Bose–Hubbard model on the Union Jack lattice at filling 3/2

Each site of the infinite Union Jack lattice (a square lattice of A sites, with a B site in every square joined to its corners) holds any number of bosons, n = b†b. An A site (1/2 of all) has 4 square bonds and 4 diagonal bonds, and a B site has 4 diagonal bonds.
H = −Σ_square K_ij − Σ_diagonal K_ij + Σ u_i, with K_ij = b_i†b_j + h.c. and u = 4n(n − 1).
Bound e, the lowest energy per site at mean density ⟨n⟩ = 3/2.

Bounds and percentage ranges are rounded outwards (lower ends down, upper ends up). Gaps and other percentages come from the printed numbers.

Anderson's bound writes H as a sum of overlapping cluster Hamiltonians h, each at least its lowest level. A chemical potential handles the density: replacing u by v = u − 3.2n shifts e by −4.8. Each h conserves N = Σ n, so small N can be diagonalized (levels at or near the minimum are rounded down, to certified floors). For the tail of large N, h is bounded by a sum of one-site floors, since ±K_ij ≤ n_i + n_j.
A square bond has h = −K₁₂ + (1/8)(v₁ + v₂). On |2, 1⟩, |3, 0⟩ (symmetrized) it is [−2.2, −√3; −√3, 1.8]. For N = 0…5 the lowest levels are 0, −1.4, −2.362, −2.846, −2.8474, −2.361. For whole n the floor is 0.5n² − 1.9n ≥ 0.6n − 3 on each end, so h ≥ 0.6N − 6, which is at least −2.4 from N = 6 on.
A diagonal bond, from A to B, has h = −K₁₂ + (1/8)v₁ + ¼v₂. On |0, 3⟩, |1, 2⟩, |2, 1⟩, |3, 0⟩ it is [3.6, −√3, 0, 0; −√3, 0, −2, 0; 0, −2, −0.6, −√3; 0, 0, −√3, 1.8]. For N = 0…4 the lowest levels are 0, −1.62, −2.587, −2.8886, −2.539. For whole n the floor is 0.5n² − 1.9n ≥ 0.6n − 3 on A and n² − 2.8n ≥ 0.6n − 2.8 on B, so h ≥ 0.6N − 5.8, which is at least −2.8 from N = 5 on.
So e ≥ 4.8 − 2.8474 + 2 × (−2.8886) ≥ −3.825.

Trial states bound e from above. The best Gutzwiller product of one-site states that was found has probabilities P(0), P(1), … ≈ 0.071, 0.374, 0.400, 0.135, 0.019, 0.001, <0.001, … with |⟨b⟩| = 1.22 on A, and 0.098, 0.521, 0.330, 0.049, 0.002, <0.001, … with |⟨b⟩| = 1.06 on B. From its unrounded amplitudes, on-site energy 5.699 and hopping −8.169 give e ≤ −2.470. Products of clusters of 2 sites, holding 1/4 of the diagonal bonds, give −2.484. Those of 3 sites, holding 1/6 of the square bonds and 1/3 of the diagonal bonds, give −2.495. Those of 4 sites, holding 1/4 of the square bonds and 1/2 of the diagonal bonds, give −2.510.

In the table, a cluster's bonds first have equal weights within a class, each with its share of its ends. Then each u, n and bond gets its own weight. The chemical potential is optimized for every entry. Sectors up to the listed N are certified one by one, on symmetric states, which hold the lowest level by Perron–Frobenius. Gaps from the reweighted bounds to −2.510 are relative to T = 8.18, the size of the hopping energy in the cluster product.
clusters | sites | N ≤ | states in the largest sector | e ≥ (equal) | e ≥ (reweighted) | gap | seconds
bonds | 2, 2 | 24 | 25 | −3.824 | −3.773 | 15% | 0.2
triangles | 3 | 10 | 36 | −3.267 | −3.267 | 9.3% | 0.06
two triangles on one bond | 4, 4 | 12 | 252 | −3.117 | −3.060 | 6.7% | 0.5

Once averaged over the lattice's symmetries, a state has the same ⟨n⟩, ⟨u⟩ and ⟨K⟩ throughout each class, and reweighting exploits that. The optimum of the equally weighted two triangles on one bond has these uncertified averages (leaving out a cluster whose bonds' best weights are nearly 0, where any missing share lies):
part | averages | its best share of the class's u or K
α: 2 A sites of degree 2 | ⟨n⟩ = 1.65, ⟨u⟩ = 6.77 | 0.47
β: 1 A site of degree 3 | ⟨n⟩ = 1.68, ⟨u⟩ = 7.30 | 0.53
γ: 1 B site of degree 3 | ⟨n⟩ = 1.34, ⟨u⟩ = 3.80 | 1.00
2 square bonds α–β | ⟨K⟩ = 3.11 | 1.00
2 diagonal bonds α–γ | ⟨K⟩ = 2.67 | 0.58
1 diagonal bond β–γ | ⟨K⟩ = 2.70 | 0.41
After reweighting, ⟨u⟩ = 6.87 on A sites, ⟨u⟩ = 3.89 on B sites, ⟨K⟩ = 3.06 on square bonds and ⟨K⟩ = 2.69 on diagonal bonds. Leaving the weights of n, of u or of the bonds unoptimized gives −3.108, −3.116 or −3.113. With all weights free, also making equivalent sites agree on every P(n) up to n = 5 gives −3.059. Thus −3.059 ≤ e ≤ −2.510, and the Gutzwiller bound is too high by 0.48% to 7.3% of T.

With the hopping scaled by s, using reweighted two triangles on one bond:
s | e ≥ | Gutzwiller e ≤ | its largest |⟨b⟩|
1/4 | 2.667 | 2.924 | 1.00
1/2 | 0.940 | 1.352 | 1.12
3/4 | −0.997 | −0.483 | 1.19
5/4 | −5.205 | −4.554 | 1.25
3/2 | −7.407 | −6.705 | 1.28
2 | −11.925 | −11.140 | 1.31
As e is concave in s, the true hopping energy at s = 1 is at least (−11.925 + 2.51)/1 = −9.415 and at most (−2.51 − 2.667)/0.75 < −6.902.